Raising a lower bound a few operators at a time: one N=N bond and two lone pairs of trans-diazene with its N2–N3 bond stretched to 1.90 Å

trans-diazene (H₂N₂, SMILES [H]/N=N/[H], with its heavy atoms numbered from the left), with its N2–N3 bond stretched from 1.23 to 1.90 Å. We keep 8 electrons in 6 atom-centred combinations of RHF/cc-pVDZ orbitals, and freeze the other 8. They are 1 = sp(N2), 2 = sp(N3), 3 = p(N2→N3), 4 = p(N3→N2), 5 = pz(N2), 6 = pz(N3).

Let a_p and b_p remove an up and a down electron from orbital p, and E_pq = a_p†a_q + b_p†b_q. Then H = Σ h_pq E_pq + ½ Σ (pq|rs) (E_pq E_rs − δ_qr E_ps) is defined by these rounded integrals, with h_pq = h_qp and (pq|rs) = (qp|rs) = (rs|pq). Any others are set to zero. That can drop small repulsion integrals, apart from their mean field, which we add to h. With that and the rounding, this H is only a model of the active space. Energies are in millihartree.
h11 = −3643, h22 = −3643, h33 = −3591, h44 = −3591, h55 = −3334, h66 = −3334, h12 = 15, h13 = −250, h14 = −26, h23 = −26, h24 = −250, h34 = −98, h56 = 51
(11|11) = 786, (11|22) = 233, (11|33) = 645, (11|44) = 290, (11|55) = 637, (11|66) = 252, (22|22) = 786, (22|33) = 290, (22|44) = 645, (22|55) = 252, (22|66) = 637, (33|33) = 762, (33|44) = 366, (33|55) = 636, (33|66) = 304, (44|44) = 762, (44|55) = 304, (44|66) = 636, (55|55) = 675, (55|66) = 268, (66|66) = 675
(13|13) = 87, (15|15) = 98, (24|24) = 87, (26|26) = 98, (34|34) = 9, (35|35) = 43, (46|46) = 43, (56|56) = 4
(11|13) = −13, (11|14) = 7, (11|23) = −17, (11|24) = 29, (11|34) = −18, (11|56) = −19, (22|13) = 29, (22|14) = −17, (22|23) = 7, (22|24) = −13, (22|34) = −18, (22|56) = −19, (33|12) = −4, (33|13) = 49, (33|14) = 4, (33|23) = −15, (33|24) = 47, (33|34) = −9, (33|56) = −15, (44|12) = −4, (44|13) = 47, (44|14) = −15, (44|23) = 4, (44|24) = 49, (44|34) = −9, (44|56) = −15, (55|13) = 14, (55|14) = 4, (55|23) = −13, (55|24) = 34, (55|34) = −12, (55|56) = −18, (66|13) = 34, (66|14) = −13, (66|23) = 4, (66|24) = 14, (66|34) = −12, (66|56) = −18
(12|13) = −5, (12|24) = −5, (13|14) = −7, (13|24) = 7, (13|34) = 7, (15|16) = −5, (15|26) = 6, (15|35) = 22, (15|36) = 3, (15|46) = 6, (23|24) = −7, (24|34) = 7, (25|26) = −5, (26|35) = 6, (26|45) = 3, (26|46) = 22, (34|56) = 4, (35|46) = 7

E₀ is the lowest energy of this finite-basis H for 8 electrons with total spin 0. ⟨H⟩ is linear in the moments γ_pq = ⟨E_pq⟩ and Γ(pq|rs) = ⟨E_pq E_rs⟩ − δ_qr γ_ps, the spin-free one- and two-electron reduced density matrices (RDMs). As H is real, we can take the state to be real, with γ_pq = γ_qp and Γ(pq|rs) = Γ(rs|pq) = Γ(qp|sr). Minimizing ⟨H⟩ over all values of the moments that meet a chosen set of necessary conditions is a semidefinite program, and gives a lower bound (the variational 2-RDM method, or bootstrap).

Our operators are the excitations E_pq, the triplet excitations M_pq = √6 b_p†a_q, the singlet pairs S_pq = b_q a_p + b_p a_q, the triplet pairs T_pq = √6 a_q a_p, the hole pairs S† and T†, and c_p = √2 a_p and c†. The square roots only clear fractions. Averaging a state over all directions of its spin leaves γ and Γ unchanged, so we always do so, for trial states too. Then γ and Γ determine the averages of our operators' products. Normal ordering gives
⟨E_pq†E_rs⟩ = δ_pr γ_qs + Γ(qp|rs)
⟨M_pq†M_rs⟩ = 3δ_pr γ_qs − Γ(qp|rs) − 2Γ(qs|rp)
⟨S_pq†S_rs⟩ = Γ(pr|qs) + Γ(ps|qr)
For holes, add 2δ_pq w_rs + 2δ_rs w_pq − δ_ps w_rq − δ_rq w_ps to each Γ(pq|rs), where w = δ − γ.

The N-representability conditions that we impose are:
- Sum rules, two for the number of electrons and one for the total spin: Σ γ_pp = 8, Σ_r Γ(pq|rr) = 7γ_pq and Σ_r Γ(pr|rq) = −2γ_pq.
- Box bounds: 0 ≤ γ_pp ≤ 2, 0 ≤ Γ(pp|qq) ≤ 4, and any other γ is within ±1 and Γ within ±2.
- ⟨A†A⟩ ≥ 0 for each single operator A above.
- The square O†O has ⟨O†O⟩ ≥ 0 for every real combination O of the operators in a chosen basis, so that their moment matrix ⟨A†B⟩ is positive semidefinite. It has a block for each type of operator, and the constant 1 counts as type E. Complete blocks give the P (S, T), Q (S†, T†) and G (E, M) conditions.

This H is small enough to diagonalize, so we do that first. To make a trial state, we take the main kets of the exact lowest state, and optimize and round their amplitudes. This trial state, which we don't normalize, gives an upper bound. In its kets, pq creates the singlet pair a_p†b_q† + a_q†b_p†, and pp creates a_p†b_p†.
ψ = 50|11 22 34 56⟩ + 26|11 22 33 56⟩ + 26|11 22 44 56⟩ + 19|11 22 33 66⟩ + 19|11 22 44 55⟩ + 15|11 22 34 55⟩ + 15|11 22 34 66⟩ + 10|11 22 35 46⟩ + 5|11 22 33 55⟩ + 5|11 22 44 66⟩ − 2|11 23 44 56⟩ − 2|11 23 44 66⟩ − 2|11 33 44 56⟩ − 2|11 34 55 66⟩ − 2|11 44 55 66⟩ − 2|14 22 33 55⟩ − 2|14 22 33 56⟩ − 2|22 33 44 56⟩ − 2|22 33 55 66⟩ − 2|22 34 55 66⟩ − |11 24 33 56⟩ − |13 22 44 56⟩
Its energy is U ≈ −16797.031, and its correlation energy, counted from the determinant of its most occupied natural orbitals, is 196. The orbitals hold 1.99, 1.99, 1.00, 1.00, 1.00 and 1.00 electrons, each rounded separately. By the gap we mean U minus the lower bound, and by a gain or loss a rise or fall of the lower bound. We also solve with complete blocks beforehand, and use that bound and E₀ to judge our progress and decide when to stop.

We start from 30 operators, and add 29 by a quick search that, after each solve, takes the candidate with the highest estimated gain per operator. That gives this basis:
Complete blocks: T, T†
Block E: E15, E26, E31, E33, E35, E36, E44, E45, E46, E55, E62, E64, E66
Block M: M22, M24, M42
Block S†: all but S15†, S16†, S25†, S26†, S35†, S36†, S45† and S46†
The bound is then −17078.9.

At each step we look for single operators or small groups that would rule out the current minimizer, and shortlist them, mainly by cheap estimates that use ψ. We try each candidate by solving again, and keep the one that raises the bound most per operator. Those that we show or work through are picked afterwards: the winner, and a sample that favours large gains and violations. Choices are made before rounding, and ties or very near ties are broken arbitrarily. Gains, losses and computed bounds follow from the rounded gaps, so a very small gain or loss shows as zero. Moments, matrix entries, weights and other diagnostics are each rounded from unrounded values, so they can disagree in the last digits, or show as zero when small. Numbers are computed in floating point unless they are called proved. Proved bounds are rounded outwards, and the windows between them come from the printed numbers, as do percentages. By the minimizer we mean the optimal moments, taken near their analytic centre if they aren't unique.

The dual solution is a certificate: it writes ⟨H⟩ as the bound plus nonnegative terms, such as weighted squares. A term's slack is its value in ψ, so the slacks add up to the gap and show where the bound, or ψ, falls short. In a tight certificate, an operator's square can therefore have a large weight only if the operator nearly annihilates ψ. A certificate's split into squares isn't unique, so squares that we quote in different places can come from different splits. In tables, O combines the new operators, and perhaps some already in the basis, so that its square has a negative average at the minimizer.

Step 1. The gap is 281.9. We try 30 candidates, and show 10.
Slack in each block or other part of the certificate, leaving out any that rounds to zero: single operators 17, E 133, S† 27, T† 105.
The off-diagonal moments that lower the minimizer's energy most, relative to ψ, are γ24 = 0.44 (0.03 in ψ; coefficient −500 in ⟨H⟩, counting every term with this moment), γ13 = 0.23 (0.03 in ψ; coefficient −500 in ⟨H⟩), Γ(22|56) = 1.80 (1.23 in ψ; coefficient −38 in ⟨H⟩) and Γ(11|56) = 1.80 (1.23 in ψ; coefficient −38 in ⟨H⟩).
add | O | ⟨O†O⟩ | in ψ | gain
E11, E56 | E56 − 0.8 E11 + 0.8 E44 | −3.1 | 1.6 | 25.2
E14 | E33 − 0.9 E14 − 0.7 E66 | −0.58 | 0.40 | 5.0
E24 | E24 − 0.7 E66 + 0.5 E55 | −0.92 | 0.21 | 35.0
E34 | E33 − 0.5 E66 − 0.4 E34 | −0.14 | 0.11 | 11.4
E42 | E44 − 0.7 E42 − 0.6 E55 | −0.72 | 0.85 | 42.0
M52, M54 | M54 − 0.9 M52 | −4.0 | 3.5 | 12.7
M55 | M55 − 0.8 M24 − 0.5 M42 | −2.1 | 3.4 | 4.9
M56 | M22 + M56 | −2.0 | 0.45 | 0.9
M65 | M22 + M65 | −2.0 | 0.45 | 0.4
S45†, S46† | S46† + 0.9 S45† | −3.7 | 0.34 | 9.1
We keep E42, which moves an electron from sp(N3) to p(N3→N2).

Step 2. The gap is 239.9. We try 31 candidates, and show 14.
Terms with most slack, taking at most one from each block: the square of E33 − E44 − 0.89 E66 + 0.89 E55 + … with weight 84 has 99; the square of T46† − 0.99 T35† + 0.11 T36† − 0.1 T45† + … with weight 30 has 56.
(a) The minimizer has Γ(44|56) = −0.40 (0.62 in ψ; coefficient −30 in ⟨H⟩), Γ(11|56) = 2.00 (1.23 in ψ; coefficient −38 in ⟨H⟩), Γ(56|65) = −0.51 (0.82 in ψ; coefficient 4 in ⟨H⟩), γ11 = 1.66, γ44 = 0.97, γ66 = 1.37, Γ(11|11) = 1.32, Γ(11|44) = 1.90 and Γ(44|44) = 0.23. For O = E56 − 0.9 E11 + 0.8 E44,
⟨O†O⟩ = [γ66 + Γ(56|65)] + 0.81[γ11 + Γ(11|11)] + 0.64[γ44 + Γ(44|44)] − 1.8Γ(11|56) + 1.6Γ(44|56) − 1.44Γ(11|44) = 0.86 + 2.41 + 0.77 − 3.60 − 0.64 − 2.74 = −2.94, against 1.8 in ψ.
Adding E11 and E56 gains 27.8, and separately they gain 11.8 and 11.3.
(b) The minimizer has Γ(25|62) = 0.14 (−0.62 in ψ; coefficient −10 in ⟨H⟩), Γ(55|66) = 1.73 (0.87 in ψ), Γ(22|56) = 2.00 (1.23 in ψ; coefficient −38 in ⟨H⟩), γ22 = 1.66 and Γ(22|22) = 1.32. For O = M22 + M56,
⟨O†O⟩ = [3γ22 − 3Γ(22|22)] + [3γ66 − 2Γ(55|66) − Γ(56|65)] − 2[Γ(22|56) + 2Γ(25|62)] = 1.02 + 1.16 − 4.56 = −2.38, against 0.45 in ψ.
Adding M56 gains 2.0.
Gains from other candidates: E11 → 11.8; E22 → 11.5; E24 → 1.3; E34 → 10.6; E43 → 10.6; E53, E54 and E63 → 17.1; E54 → 9.3; E56 → 11.3; M54 and M63 → 6.6; M65 → 1.9; S35† and S36† → 8.7; S45† and S46† → 9.1.
We keep E11 and E56.

Step 3. The gap is 212.1. We try 30 candidates, and show 11.
(a) The minimizer has Γ(22|56) = 1.94 (1.23 in ψ; coefficient −38 in ⟨H⟩), Γ(25|62) = −0.30 (−0.62 in ψ; coefficient −10 in ⟨H⟩), Γ(55|66) = 1.47 (0.87 in ψ), γ22 = 1.70, γ55 = 1.27, Γ(22|22) = 1.41 and Γ(56|65) = −0.04. For O = M22 + M65,
⟨O†O⟩ = [3γ22 − 3Γ(22|22)] + [3γ55 − 2Γ(55|66) − Γ(56|65)] − 2[Γ(22|56) + 2Γ(25|62)] = 0.87 + 0.91 − 2.68 = −0.90, against 0.45 in ψ.
Adding M65 gains 0.6. The new minimizer satisfies this square mainly by moving Γ(25|62) from −0.30 to −0.62.
(b) The minimizer has Γ(35|63) = −0.97 (−0.31 in ψ; coefficient 0 in ⟨H⟩) and Γ(33|56) = 0.25 (0.62 in ψ; coefficient −30 in ⟨H⟩). For A = S35† and B = S36†,
⟨A†A⟩ = 2 − γ33 − γ55 + Γ(33|55) + Γ(35|53) = 0
⟨A†B⟩ = −γ56 + Γ(33|56) + Γ(35|63) = −1.47, ⟨B†B⟩ = 2 − γ33 − γ66 + Γ(33|66) + Γ(36|63) = 0.81
So O = A + 0.8B has ⟨O†O⟩ = −1.8, against 0.28 in ψ.
Adding S35† and S36† gains 17.2, though neither helps alone.
(c) The minimizer has Γ(56|66) = 0.66 (0.31 in ψ; coefficient −36 in ⟨H⟩) and Γ(56|65) = −0.04 (0.82 in ψ; coefficient 4 in ⟨H⟩). For A = E66, B = E33 and C = E65,
⟨A†A⟩ = γ66 + Γ(66|66) = 1.76
⟨A†B⟩ = Γ(33|66) = 1.30, ⟨B†B⟩ = γ33 + Γ(33|33) = 1.05
⟨A†C⟩ = γ56 + Γ(56|66) = 1.41, ⟨B†C⟩ = Γ(33|56) = 0.25, ⟨C†C⟩ = γ55 + Γ(56|65) = 1.23
So O = A − 0.8B − 0.8C has ⟨O†O⟩ = −0.80, against 0.74 in ψ.
Adding E65 gains 33.2.
Gains from other candidates: the constant → 18.4; E14 → 3.9; E22 → 18.4; E34 → 22.7; E43 → 7.6; E53 → 3.1; E61 → 1.1; M55 and M65 → 10.6.
We keep E65, which moves an electron from pz(N2) to pz(N3).

Step 4. The gap is 178.9. We try 31 candidates.
Slack by part: single operators 10, E 104, S† 15, T† 50.
Terms with most slack: the square of E33 − 0.99 E44 − 0.96 E66 + 0.84 E55 + … with weight 79 has 76; the square of T35† + 0.82 T45† − 0.7 T36† − 0.62 T46† + … with weight 34 has 29.
Off the diagonal, the energy is lowered most by γ24 = 0.18 (0.03 in ψ; coefficient −500 in ⟨H⟩), γ13 = 0.13 (0.03 in ψ; coefficient −500 in ⟨H⟩) and γ56 = 0.41 (0.62 in ψ; coefficient 102 in ⟨H⟩).
As a check, we then solve for each operator not yet in block E, with these gains: the constant → 38.4; E12 → 1.2; E13 → 2.5; E14 → 1.3; E16 → 2.3; E21 → 0.6; E22 → 38.4; E23 → 1.5; E24 → 5.4; E25 → 4.0; E32 → 0.4; E34 → 15.6; E41 → 2.6; E43 → 7.9; E51 → 0.5; E52 → 3.1; E53 → 3.0; E54 → 0.6; E61 → 1.3; E63 → 5.0.
The best of these is also the best of our candidates. We keep the constant.

Step 5. The gap is 140.5. We try 31 candidates, and show 13.
(a) The minimizer has Γ(25|64) = 1.17 (0.00 in ψ; coefficient 0 in ⟨H⟩), Γ(24|65) = 1.12 (0.00 in ψ; coefficient 0 in ⟨H⟩), γ44 = 0.96, γ66 = 1.07, Γ(22|44) = 1.87, Γ(24|42) = −0.94, Γ(55|66) = 0.95 and Γ(56|65) = 0.49. For O = M24 + 0.9 M56,
⟨O†O⟩ = [3γ44 − 2Γ(22|44) − Γ(24|42)] + 0.81[3γ66 − 2Γ(55|66) − Γ(56|65)] − 1.8[Γ(24|65) + 2Γ(25|64)] = 0.08 + 0.66 − 6.23 = −5.49, against 0.37 in ψ.
Adding M56 gains 6.9.
(b) The minimizer has Γ(34|44) = 0.53 (0.42 in ψ; coefficient −18 in ⟨H⟩) and Γ(44|44) = 0.16 (0.28 in ψ). For A = E44, B = E43 and C = E55,
⟨A†A⟩ = γ44 + Γ(44|44) = 1.12
⟨A†B⟩ = γ34 + Γ(34|44) = 1.47, ⟨B†B⟩ = γ33 + Γ(34|43) = 1.64
⟨A†C⟩ = Γ(44|55) = 1.20, ⟨B†C⟩ = Γ(34|55) = 0.94, ⟨C†C⟩ = γ55 + Γ(55|55) = 1.45
So O = A − 0.6B − 0.4C has ⟨O†O⟩ = −0.33, against 0.11 in ψ.
Adding E43 gains 25.1.
(c) For O = E24 − 0.5 E56,
⟨O†O⟩ = [γ44 + Γ(24|42)] + 0.25[γ66 + Γ(56|65)] − Γ(24|65) = 0.02 + 0.39 − 1.12 = −0.71, against 0.46 in ψ.
Adding E24 gains 11.4.
Gains from other candidates: E13 → 11.3; E16 → 9.0; E25 → 9.7; E32 → 0.3; E34 → 24.2; E53 → 1.2; M13 and M65 → 11.3; S34, S44 and S55 → 3.7; S15† and S36† → 7.4; S26† and S45† → 7.4.
We keep E43, which moves an electron from p(N2→N3) to p(N3→N2). The operator E43 − E44 takes an electron from the antibonding combination of p(N2→N3) and p(N3→N2), φ3 − φ4 (where φ_p is orbital p), which holds only 0.16 electrons. So its square averages to only 0.44 in ψ, against 1.7 for E43 alone. The new certificate has E43 in the square of E33 + 0.92 E55 − 0.37 E44 + 0.28 E43 − 2.89 + …, with weight 102, and its cross terms with E43 supply −186 of the coefficient −196 of γ34 in ⟨H⟩.

Step 6. The gap is 115.4. We try 30 candidates, and show 8.
Slack by part: single operators 1, E 67, S† 14, T† 33.
Terms with most slack: the square of E33 + 0.96 E55 + 0.78 E11 − 3.29 + … with weight 261 has 44; the square of T36† + 0.89 T46† + 0.24 T26† + 0.09 T25† + … with weight 57 has 19; the square of S11† + 0.82 S22† + 0.47 S55† + 0.4 S24† + … with weight 32 has 11.
(a) The minimizer has Γ(25|64) = 1.10 (0.00 in ψ; coefficient 0 in ⟨H⟩), Γ(24|65) = 1.03 (0.00 in ψ; coefficient 0 in ⟨H⟩), γ44 = 0.94, γ66 = 1.09, Γ(22|44) = 1.81, Γ(24|42) = −0.92, Γ(55|66) = 1.20 and Γ(56|65) = 0.35. For O = M24 + 0.9 M56,
⟨O†O⟩ = [3γ44 − 2Γ(22|44) − Γ(24|42)] + 0.81[3γ66 − 2Γ(55|66) − Γ(56|65)] − 1.8[Γ(24|65) + 2Γ(25|64)] = 0.12 + 0.42 − 5.81 = −5.27, against 0.37 in ψ.
Adding M56 gains 5.8.
(b) For O = E24 − 0.5 E56,
⟨O†O⟩ = [γ44 + Γ(24|42)] + 0.25[γ66 + Γ(56|65)] − Γ(24|65) = 0.02 + 0.36 − 1.03 = −0.65, against 0.46 in ψ.
Adding E24 gains 10.9.
Gains from other candidates: E14 → 4.2; E25 → 10.4; E34 → 56.6; M12 → 1.7; S26 and S45 → 2.7; S36† and S46† → 19.5.
We keep E34, which moves an electron from p(N3→N2) to p(N2→N3). The operator E34 − E33 takes an electron from the antibonding combination of p(N3→N2) and p(N2→N3), φ4 − φ3, which holds only 0.16 electrons. So its square averages to only 0.44 in ψ, against 1.7 for E34 alone. The new certificate has E34 in the square of E33 + 0.74 E55 − 0.37 E34 − 2.7 + …, with weight 196.

Step 7. The gap is 58.8. We try 28 candidates, and show 8.
Terms with most slack: the square of E33 + 0.73 E55 + 0.73 E11 − 2.83 + … with weight 191 has 9; the square of S11† + 0.94 S22† + 0.65 S13† + 0.62 S24† + … with weight 33 has 8.
(a) The minimizer has Γ(25|64) = 0.80 (0.00 in ψ; coefficient 0 in ⟨H⟩), γ55 = 1.08, γ66 = 1.09, Γ(25|52) = −1.05 and Γ(46|64) = −0.80. For O = E25 − 0.9 E46,
⟨O†O⟩ = [γ55 + Γ(25|52)] + 0.81[γ66 + Γ(46|64)] − 1.8Γ(25|64) = 0.03 + 0.23 − 1.44 = −1.18, against 0.28 in ψ.
Adding E25 gains 5.7.
(b) The minimizer has Γ(24|65) = 0.72 (0.00 in ψ; coefficient 0 in ⟨H⟩), γ44 = 0.97, Γ(22|44) = 1.88, Γ(24|42) = −0.94, Γ(55|66) = 1.08 and Γ(56|65) = 0.57. For O = M24 + 0.9 M56,
⟨O†O⟩ = [3γ44 − 2Γ(22|44) − Γ(24|42)] + 0.81[3γ66 − 2Γ(55|66) − Γ(56|65)] − 1.8[Γ(24|65) + 2Γ(25|64)] = 0.09 + 0.44 − 4.18 = −3.65, against 0.37 in ψ.
Adding M56 gains 2.6.
(c) The minimizer has Γ(16|53) = 0.75 (0.00 in ψ; coefficient 0 in ⟨H⟩), Γ(16|61) = −1.06 and Γ(35|53) = −0.79. For O = E16 − 0.8 E35,
⟨O†O⟩ = [γ66 + Γ(16|61)] + 0.64[γ55 + Γ(35|53)] − 1.6Γ(16|53) = 0.03 + 0.19 − 1.20 = −0.98, against 0.22 in ψ.
Adding E16 gains 5.2.
Gains from other candidates: E24 → 5.5; M25 and M46 → 2.0; M65 → 1.0; S35 and S46 → 2.4; S26†, S45† and S46† → 6.1.
We keep E25, which moves an electron from pz(N2) to sp(N3). Since E25 puts an electron into the nearly full sp(N3), it nearly annihilates ψ, and its square averages to only 0.0033 there. The new certificate has E25 in the square of E25 + 0.98 E35 + 0.71 E45 − 0.26 E46 + …, with weight 13.

Step 8. The gap is 53.1. We try 25 candidates, and show 11.
Slack by part: single operators 4, E 30, S† 9, T† 10.
(a) The minimizer has Γ(16|53) = 0.88 (0.00 in ψ; coefficient 0 in ⟨H⟩) and Γ(13|56) = 0.81 (0.00 in ψ; coefficient 0 in ⟨H⟩). For A = M13, B = M65 and C = M55,
⟨A†A⟩ = 3γ33 − 2Γ(11|33) − Γ(13|31) = 0.06
⟨A†B⟩ = −Γ(13|56) − 2Γ(16|53) = −2.56, ⟨B†B⟩ = 3γ55 − 2Γ(55|66) − Γ(56|65) = 0.55
⟨A†C⟩ = −Γ(13|55) − 2Γ(15|53) = −0.35, ⟨B†C⟩ = −3Γ(55|56) = −1.42, ⟨C†C⟩ = 3γ55 − 3Γ(55|55) = 2.10
So O = A + B + 0.4C has ⟨O†O⟩ = −5.6, against 0.12 in ψ.
Adding M13, M55 and M65 gains 4.0, and separately they gain 0.0, 0.0 and 0.1.
(b) The minimizer has Γ(13|56) = 0.81 (0.00 in ψ; coefficient 0 in ⟨H⟩). For A = E13, B = E65 and C = E66,
⟨A†A⟩ = γ33 + Γ(13|31) = 0.02
⟨A†B⟩ = Γ(13|56) = 0.81, ⟨B†B⟩ = γ55 + Γ(56|65) = 1.66
⟨A†C⟩ = Γ(13|66) = −0.06, ⟨B†C⟩ = γ56 + Γ(56|66) = 1.21, ⟨C†C⟩ = γ66 + Γ(66|66) = 1.45
So O = A − 0.6B + 0.4C has ⟨O†O⟩ = −0.75, against 0.41 in ψ.
Adding E13 gains 4.9.
(c) The minimizer has Γ(45|64) = −0.49 (−0.31 in ψ; coefficient 0 in ⟨H⟩) and Γ(46|64) = −0.82 (−0.66 in ψ; coefficient 43 in ⟨H⟩). For A = S46† and B = S45†,
⟨A†A⟩ = 2 − γ44 − γ66 + Γ(44|66) + Γ(46|64) = 0
⟨A†B⟩ = −γ56 + Γ(44|56) + Γ(45|64) = −0.63, ⟨B†B⟩ = 2 − γ44 − γ55 + Γ(44|55) + Γ(45|54) = 0.86
So O = A + 0.5B has ⟨O†O⟩ = −0.42, against 0.17 in ψ.
Adding S45† and S46† gains 4.0, though neither helps alone.
Gains from other candidates: E16 → 4.8; E24 → 1.2; E53 → 3.4; E54 → 3.7; E63 → 3.9; M13 and M65 → 2.7; S33, S34 and S44 → 2.0; S15†, S35† and S36† → 5.5.
We keep E13, which moves an electron from p(N2→N3) to sp(N2). Since E13 puts an electron into the nearly full sp(N2), it nearly annihilates ψ, and its square averages to only 0.0050 there. The new certificate has E13 in the square of E13 + 0.31 E44 − 0.16 E11 + 0.14 E66 + …, with weight 67, and its cross terms with E13 supply 19 of the coefficient 68 of Γ(13|66) in ⟨H⟩.

Step 9. The gap is 48.2. We try 26 candidates, and show 9.
(a) The minimizer has Γ(36|54) = −0.57 (−0.21 in ψ; coefficient 0 in ⟨H⟩) and Γ(34|56) = 0.16 (0.38 in ψ; coefficient 8 in ⟨H⟩). For A = S46†, B = S35† and C = S45†,
⟨A†A⟩ = 2 − γ44 − γ66 + Γ(44|66) + Γ(46|64) = 0.01
⟨A†B⟩ = Γ(34|56) + Γ(36|54) = −0.41, ⟨B†B⟩ = 2 − γ33 − γ55 + Γ(33|55) + Γ(35|53) = 0
⟨A†C⟩ = −γ56 + Γ(44|56) + Γ(45|64) = −0.61, ⟨B†C⟩ = −γ34 + Γ(34|55) + Γ(35|54) = −0.48, ⟨C†C⟩ = 2 − γ44 − γ55 + Γ(44|55) + Γ(45|54) = 0.83
So O = A + 0.9B + 0.7C has ⟨O†O⟩ = −1.8, against 0.23 in ψ.
Adding S35†, S45† and S46† gains 11.5, though none of them helps alone.
(b) The minimizer has Γ(35|53) = −0.787 (−0.66 in ψ; coefficient 43 in ⟨H⟩), γ33 = 0.943 (1.00 in ψ), γ34 = 0.840, γ44 = 0.98, Γ(35|54) = −0.460 and Γ(45|54) = −0.24. For O = E53 − 0.5 E54,
⟨O†O⟩ = [γ33 + Γ(35|53)] + 0.25[γ44 + Γ(45|54)] − [γ34 + Γ(35|54)] = 0.156 + 0.185 − 0.380 = −0.039, against 0.10 in ψ.
Adding E53 and E54 gains 6.3, and separately they gain 3.4 and 3.0.
(c) The minimizer has Γ(36|54) = −0.57 (−0.21 in ψ; coefficient 0 in ⟨H⟩) and Γ(34|56) = 0.16 (0.38 in ψ; coefficient 8 in ⟨H⟩). For A = M43, B = M56 and C = M33,
⟨A†A⟩ = 3γ33 − 2Γ(33|44) − Γ(34|43) = 0.85
⟨A†B⟩ = −Γ(34|56) − 2Γ(36|54) = 0.98, ⟨B†B⟩ = 3γ66 − 2Γ(55|66) − Γ(56|65) = 0.56
⟨A†C⟩ = −3Γ(33|34) = −1.32, ⟨B†C⟩ = −Γ(33|56) − 2Γ(35|63) = 0.39, ⟨C†C⟩ = 3γ33 − 3Γ(33|33) = 1.81
So O = A − 0.9B + 0.6C has ⟨O†O⟩ = −1.8, against 0.41 in ψ.
Adding M33, M43 and M56 gains 4.9, and separately they gain 0.0, 0.0 and 0.1.
Gains from other candidates: E24 → 1.7; E41 → 0.5; E53 → 3.4; E54 → 3.0; E63 → 3.3; S35†, S36† and S46† → 11.3.
We keep S35†, S45† and S46†. To see why S35† and S45† go together, note that S35†|11 22 44 56⟩ = −S45†|11 22 34 56⟩. These kets have amplitudes 26 and 50 in ψ, so they cancel in S35† + 0.52 S45†. Its square averages to 0.054 in ψ, against 0.29 for S35† alone. The new certificate has S45† in the square of S35† + 0.73 S45† + 0.54 S46†, with weight 23, and its cross terms with S45† supply −33 of the coefficient −196 of γ34 in ⟨H⟩.

Step 10. The gap is 36.7. We try 30 candidates.
Slack by part: single operators 0.3, E 16.3, S† 13.9, T† 6.2.
Off the diagonal, the energy is lowered most by Γ(35|35) = −0.22 (0.00 in ψ; coefficient 43 in ⟨H⟩), γ24 = 0.043 (0.025 in ψ; coefficient −500 in ⟨H⟩) and Γ(11|56) = 1.36 (1.23 in ψ; coefficient −38 in ⟨H⟩).
As a check, we then solve for each operator not yet in block E, with these gains: E12 → 0.3; E14 → 0.8; E16 → 1.1; E21 → 0.3; E22 → 0.0; E23 → 1.8; E24 → 2.3; E32 → 0.3; E41 → 0.5; E51 → 0.1; E52 → 0.4; E53 → 3.0; E54 → 0.7; E61 → 0.1; E63 → 2.2.
The best of these is also the best of our candidates. We keep E53, which moves an electron from p(N2→N3) to pz(N2).

Step 11. The gap is 33.7. We try 28 candidates, and show 7.
Terms with most slack: the square of S11† + 0.98 S22† + 0.4 S24† + 0.38 S66† + … with weight 41 has 7; the square of E33 + 0.94 E55 + 0.73 E11 − 2.98 + … with weight 249 has 5; the square of T56† + 0.04 T13† − 0.04 T34† + … with weight 53 has 2.5.
(a) The minimizer has Γ(35|63) = −0.47 (−0.31 in ψ; coefficient 0 in ⟨H⟩), Γ(36|54) = −0.07 (−0.21 in ψ; coefficient 0 in ⟨H⟩), γ33 = 0.99, γ34 = 0.82, γ44 = 0.97, Γ(35|53) = −0.71, Γ(35|54) = −0.42, Γ(36|63) = −0.26 and Γ(45|54) = −0.24. For O = E53 + 0.5 E63 − 0.4 E54,
⟨O†O⟩ = [γ33 + Γ(35|53)] + 0.25[γ33 + Γ(36|63)] + 0.16[γ44 + Γ(45|54)] + Γ(35|63) − 0.8[γ34 + Γ(35|54)] − 0.4Γ(36|54) = 0.280 + 0.183 + 0.117 − 0.470 − 0.320 + 0.028 = −0.182, against 0.072 in ψ.
Adding E54 and E63 gains 4.9, and separately they gain 1.0 and 0.7.
(b) The minimizer has Γ(24|66) = 0.14 (0.03 in ψ; coefficient 28 in ⟨H⟩) and Γ(24|56) = −0.09 (0.04 in ψ; coefficient 0 in ⟨H⟩). For A = E24, B = E66, C = E33 and D = E65,
⟨A†A⟩ = γ44 + Γ(24|42) = 0.02
⟨A†B⟩ = Γ(24|66) = 0.145, ⟨B†B⟩ = γ66 + Γ(66|66) = 1.29
⟨A†C⟩ = Γ(24|33) = −0.01, ⟨B†C⟩ = Γ(33|66) = 1.11, ⟨C†C⟩ = γ33 + Γ(33|33) = 1.28
⟨A†D⟩ = Γ(24|56) = −0.09, ⟨B†D⟩ = γ56 + Γ(56|66) = 0.97, ⟨C†D⟩ = Γ(33|56) = 0.51, ⟨D†D⟩ = γ55 + Γ(56|65) = 1.73
So O = A − 0.6B + 0.4C + 0.3D has ⟨O†O⟩ = −0.15, against 0.091 in ψ.
Adding E24 gains 2.5.
Gains from other candidates: E12 → 0.4; E23 → 2.2; M33, M34 and M56 → 2.8; S25† → 1.3; S36† → 2.8.
We keep S36†, which puts a singlet pair into p(N2→N3) and pz(N3). Note that S46†|11 22 33 56⟩ = −S36†|11 22 34 56⟩. These kets have amplitudes 26 and 50 in ψ, so they cancel in S46† + 0.52 S36†. Its square averages to 0.054 in ψ, against 0.29 for S46† alone. The new certificate has S36† in the square of S46† + 0.59 S35† + 0.48 S36† + 0.41 S45†, with weight 23, and its cross terms with S36† supply 9.0 of the coefficient 14 of Γ(35|64) in ⟨H⟩.

Step 12. The gap is 30.9. We try 30 candidates, and show 7.
(a) The minimizer has Γ(23|66) = −0.08 (0.00 in ψ; coefficient 8 in ⟨H⟩) and Γ(23|33) = 0.043 (0.015 in ψ; coefficient −30 in ⟨H⟩). For A = E23, B = E33, C = E66 and D = E34,
⟨A†A⟩ = γ33 + Γ(23|32) = 0.005
⟨A†B⟩ = Γ(23|33) = 0.043, ⟨B†B⟩ = γ33 + Γ(33|33) = 1.31
⟨A†C⟩ = Γ(23|66) = −0.085, ⟨B†C⟩ = Γ(33|66) = 1.11, ⟨C†C⟩ = γ66 + Γ(66|66) = 1.25
⟨A†D⟩ = Γ(23|43) = 0.00, ⟨B†D⟩ = γ34 + Γ(33|34) = 1.25, ⟨C†D⟩ = Γ(34|66) = 0.83, ⟨D†D⟩ = γ44 + Γ(34|43) = 1.64
So O = A − 0.6B + 0.4C + 0.2D has ⟨O†O⟩ = −0.077, against 0.023 in ψ.
Adding E23 gains 2.4.
(b) The minimizer has Γ(16|64) = −0.12 (0.00 in ψ; coefficient 0 in ⟨H⟩) and γ14 = 0.04 (0.00 in ψ; coefficient −52 in ⟨H⟩). For A = S16†, B = S46† and C = S36†,
⟨A†A⟩ = 2 − γ11 − γ66 + Γ(11|66) + Γ(16|61) = 0.01
⟨A†B⟩ = −γ14 + Γ(14|66) + Γ(16|64) = −0.20, ⟨B†B⟩ = 2 − γ44 − γ66 + Γ(44|66) + Γ(46|64) = 0.24
⟨A†C⟩ = −γ13 + Γ(13|66) + Γ(16|63) = −0.05, ⟨B†C⟩ = −γ34 + Γ(34|66) + Γ(36|64) = −0.42, ⟨C†C⟩ = 2 − γ33 − γ66 + Γ(33|66) + Γ(36|63) = 0.75
So O = A + 0.9B + 0.5C has ⟨O†O⟩ = −0.40, against 0.033 in ψ.
Adding S16† gains 1.3.
Gains from other candidates: E12 → 0.4; E21 → 0.5; E24 → 2.0; M33, M34 and M56 → 1.3; M65 → 0.3.
We keep E23, which moves an electron from p(N2→N3) to sp(N3).

Steps 13 to 17, showing only what we keep:
step | gap | add | O | ⟨O†O⟩ | in ψ | gain
13 | 28.53 | E54, E63 | E64 − 0.6 E63 + 0.5 E46 + 0.4 E54 | −0.20 | 0.15 | 3.64
14 | 24.89 | S16† | S16† + 0.9 S46† + 0.5 S36† | −0.39 | 0.033 | 1.38
15 | 23.51 | S15† | S15† + S16† | −0.17 | 0.002 | 1.25
16 | 22.26 | E24 | E24 − 0.7 E66 + 0.5 E55 − 0.23 E56 + 0.2 E34 + 0.2 E65 | −0.026 | 0.029 | 0.47
17 | 21.79 | S26† | S26† − 0.9 S16† | −0.036 | 0.0019 | 1.13

Step 18. The gap is 20.66. We try 20 candidates, and show 7.
Terms with most slack: the square of E55 + 0.86 E33 + 0.58 E11 − 2.23 + … with weight 182 has 4.3; the square of S11† + 0.83 S22† + 0.31 S33† + 0.3 S44† + … with weight 71 has 3.0; the square of T56† + 0.18 T34† − 0.15 T23† + 0.14 T12† + … with weight 26 has 1.3.
Off the diagonal, the energy is lowered most by γ13 = 0.040 (0.025 in ψ; coefficient −500 in ⟨H⟩), γ24 = 0.040 (0.025 in ψ; coefficient −500 in ⟨H⟩), Γ(13|13) = −0.043 (−0.016 in ψ; coefficient 87 in ⟨H⟩) and Γ(24|24) = −0.038 (−0.016 in ψ; coefficient 87 in ⟨H⟩).
Gains from some candidates: E14 → 0.30; E32 → 0.32; E52 → 0.13; M33, M34 and M43 → 0.17; M34, M44 and M56 → 0.40; S33, S34 and S44 → 0.22; S25† → 0.18.
A larger group can help where its members can't. So when progress is slow, we may also add many of a block's operators at once, and repeatedly drop those that the certificate needs least. Of the groups along the way that are small enough for one step (never over 14) and keep over 15% of the gain that the pruning starts with, we take the one that gains most per operator. Blocks that are hardly violated or lack fewer than four operators are left out. A dash means that the operators added gain too little to be worth pruning, or that pruning left no such group.
block | lowest eigenvalue if complete | missing operators | gain from all | group left by pruning | its gain | per operator
E | −0.013 | 10 | 1.94 | E14, E22, E32, E41 | 1.12 | 0.28
M | −0.14 | 33 | 4.54 | M33, M34, M43, M56, M65 | 2.42 | 0.48
S | −0.22 | 21 | 1.35 | S11, S14, S22, S23, S33, S34, S44, S55, S56, S66 | 1.29 | 0.13
We keep M33, M34, M43, M56 and M65.

Steps 19 to 24, showing only what we keep:
step | gap | add | O | ⟨O†O⟩ | in ψ | gain
19 | 18.24 | E32 | (no short one found with round coefficients and a sizeable violation) | – | – | 0.45
20 | 17.79 | E14 | E14 − 0.9 E24 − 0.1 E31 + 0.1 E32 | −0.0065 | 0.016 | 0.37
21 | 17.42 | E41 | (no short one found with round coefficients and a sizeable violation) | – | – | 0.50
22 | 16.92 | M44 | M34 + 0.7 M56 + 0.6 M44 + 0.6 M65 | −0.035 | 0.072 | 0.27
23 | 16.65 | M13 | M13 + 0.8 M56 + 0.8 M65 + 0.7 M34 + 0.6 M43 | −0.069 | 0.036 | 0.22
24 | 16.43 | M23 | M23 + 0.7 M56 + 0.7 M65 + 0.6 M34 + 0.6 M43 | −0.039 | 0.029 | 0.21

At steps 16, 22 and 24 we also tried adding many operators at once and pruning them, but got no better small group. With 32 operators added, the bound is −16813.25 and the gap is 16.22. We stop here to keep the program small.

Gains from completing one block: E → 0.80; M → 1.17; S → 0.83; S† → 0.12.
Completing every block, which gives all of P, Q and G, would leave a gap of 13.98. Adding the T1 and T2 conditions as well, ⟨O†O + OO†⟩ ≥ 0 for every cubic O, would leave 4.81.

To see which of the first 18 choices still matter, we take each out of the final basis in turn:
operators | gain when added | loss if removed now
E42 | 42.0 | 0.10
E11, E56 | 27.8 | 57.3
E65 | 33.2 | 9.43
1 | 38.4 | 27.4
E43 | 25.1 | 29.6
E34 | 56.6 | 28.3
E25 | 5.7 | 0.39
E13 | 4.9 | 1.54
S35†, S45†, S46† | 11.5 | 3.48
E53 | 3.0 | 1.85
S36† | 2.8 | 2.69
E23 | 2.4 | 0.64
E54, E63 | 3.64 | 1.69
S16† | 1.38 | 0.92
S15† | 1.25 | 1.62
E24 | 0.47 | 1.39
S26† | 1.13 | 0.94
M33, M34, M43, M56, M65 | 2.42 | 3.30

The sum-of-squares certificate for the conditions that we chose, rounded to rational numbers and verified in exact arithmetic, proves E₀ ≥ −16813.25. These are some of its main squares:
weight | operator | slack
253 | E33 + 0.79 E55 + 0.67 E11 − 2.77 + … | 3.1
149 | S13† + 0.29 S33† + 0.22 S34† + 0.07 S23† + … | 0.4
141 | S24† + 0.27 S44† + 0.22 S34† + 0.09 S66† + … | 0.3
65 | E55 − 0.52 E44 + 0.38 E11 − 1.11 + … | 1.2
20 | E14 + 0.93 E44 + 0.63 E13 − 0.58 E66 + … | 1.1
12 | M43 + 0.64 M33 − 0.47 M34 + 0.47 M13 + … | 0.5
Note that E66|11 22 34 56⟩ = E44|11 22 34 56⟩. So this ket of ψ is annihilated by E66 − E44. Its square averages to 0.51 in ψ, against 1.1 for E66 alone.

With the trial state, we have proved −16813.25 ≤ E₀ ≤ −16797.03, a window of 16.22, or 8.3% of ψ's correlation energy. Our earlier diagonalization gave E₀ ≈ −16799.97, so the lower bound is off by 13.28 and the upper by 2.94.